Extended Bose–Hubbard model on the ABAB chain at filling 1/2

Each site of the infinite ABAB chain (sites of two types alternate) holds any number of bosons, n = b†b. An A site (1/2 of all) has 2 neighbours, and a B site has 2 neighbours.
H = −Σ_⟨ij⟩ K_ij + 2 Σ_⟨ij⟩ n_i n_j + Σ u_i, with K_ij = b_i†b_j + h.c. and u = 4n(n − 1), to which B sites add 6n.
Bound e, the lowest energy per site at mean density ⟨n⟩ = 1/2.

Bounds and percentage ranges are rounded outwards (lower ends down, upper ends up). Gaps and other percentages come from the printed numbers.

Anderson's bound writes H as a sum of overlapping cluster Hamiltonians h, each at least its lowest level. Single bonds need no chemical potential here. Each h conserves N = Σ n, so small N can be diagonalized (levels at or near the minimum are rounded down, to certified floors). For the tail of large N, h is bounded by a sum of one-site floors, since ±K_ij ≤ n_i + n_j, and n_i n_j ≥ 0.
A bond, from A to B, has h = −K₁₂ + 2n₁n₂ + ½u₁ + ½u₂. On |0, 2⟩, |1, 1⟩, |2, 0⟩ it is [10, −√2, 0; −√2, 5, −√2; 0, −√2, 4]. For N = 0…2 the lowest levels are 0, −0.3027757, 2.900048. For whole n the floor is 2n² − 3n ≥ 2n − 3 on A and 2n² ≥ 2n on B, so h ≥ 2N − 3, which is at least 1 from N = 2 on. So e ≥ −0.3027757 ≥ −0.302776.

For the star of bonds around a B site, let h be u − 0.11n at the centre, plus the mean of u − 0.11n − 2K + 4n n_centre over its 2 neighbours. For N = 0…2 the lowest levels are 0, −0.374271, −0.3751544. For whole n the floor is 4n² − 0.11n ≥ 2n on the centre and 2n² − 3.055n ≥ 2n − 3.055 on each of 2 tips, so h ≥ 2N − 6.11, which is at least −0.11 from N = 3 on. The stars add up to H with u replaced by u − 0.11n, so e ≥ 0.055 + 1/2 × (−0.3751544) ≥ −0.132578.

Trial states bound e from above. The best Gutzwiller product of one-site states that was found has n = 1 on A, and n = 0 on B. On-site energy 0, neighbours' interaction 0 and hopping 0 give, allowing 0.000001 for rounding errors, e ≤ 0.000001. Products of clusters of 2 sites, holding 1/2 of the bonds, give −0.061778. Matrix-product states of bond dimension 2, 4, 8 and 12 give −0.122785, −0.126438, −0.126453 and −0.126488.

In the table, a cluster's bonds first have equal weights within a class, each with its share of its ends. Then each u, n, K_ij and n_i n_j gets its own weight. The chemical potential is optimized for every entry. Sectors up to the listed N are certified one by one, on symmetric states, which hold the lowest level by Perron–Frobenius. An asterisk means that the tail's floor is reached, so a higher N could do better. Gaps from the reweighted bounds to −0.126488 are relative to T = 0.256, the size of the hopping energy in the matrix-product state.
clusters | sites | N ≤ | states in the largest sector | e ≥ (equal) | e ≥ (reweighted) | gap | seconds
bonds | 2 | 24 | 25 | −0.302776 | −0.302776 | 69% | 0.1
stars | 3, 3 | 5 | 12 | −0.181504 | −0.132577 | 2.4% | 0.2
4 consecutive sites | 4 | 6 | 84 | −0.163295 | −0.132503 | 2.3% | 0.3
5 consecutive sites | 5, 5 | 8 | 255 | −0.153839 | −0.126959 | 0.18% | 1
6 consecutive sites | 6 | 10 | 3003 | −0.148382 | −0.126969 | 0.19% | 2
7 consecutive sites | 7, 7 | 11 | 6216 | −0.144734 | −0.126672 | 0.072% | 4
8 consecutive sites | 8 | 12 | 50388 | −0.142130 | −0.127575 | 0.42% | 52
9 consecutive sites | 9, 9 | 11 | 37854 | −0.140423* | −0.126639* | 0.059% | 11

For the 9 consecutive sites, leaving the weights of n, of u or of the bonds unoptimized gives −0.127147, −0.127108 or −0.131544. With all weights free, also making equivalent sites agree on every P(n) up to n = 4 gives −0.126546. Thus −0.126546 ≤ e ≤ −0.126488, and the Gutzwiller bound is too high by 49% to 50% of T.

With the hopping scaled by s, using reweighted 5 consecutive sites:
s | e ≥ | Gutzwiller e ≤ | its largest |⟨b⟩|
1/4 | −0.007821 | 0.000001 | 0
1/2 | −0.031366 | 0.000001 | 0
3/4 | −0.070913 | 0.000001 | 0
5/4 | −0.200228 | 0.000001 | 0
3/2 | −0.291562 | 0.000001 | 0
2 | −0.530576 | −0.109216 | 0.66
As e is concave in s, the true hopping energy at s = 1 is at least (−0.200228 + 0.126488)/0.25 = −0.29496 and at most (−0.126488 + 0.070913)/0.25 = −0.2223.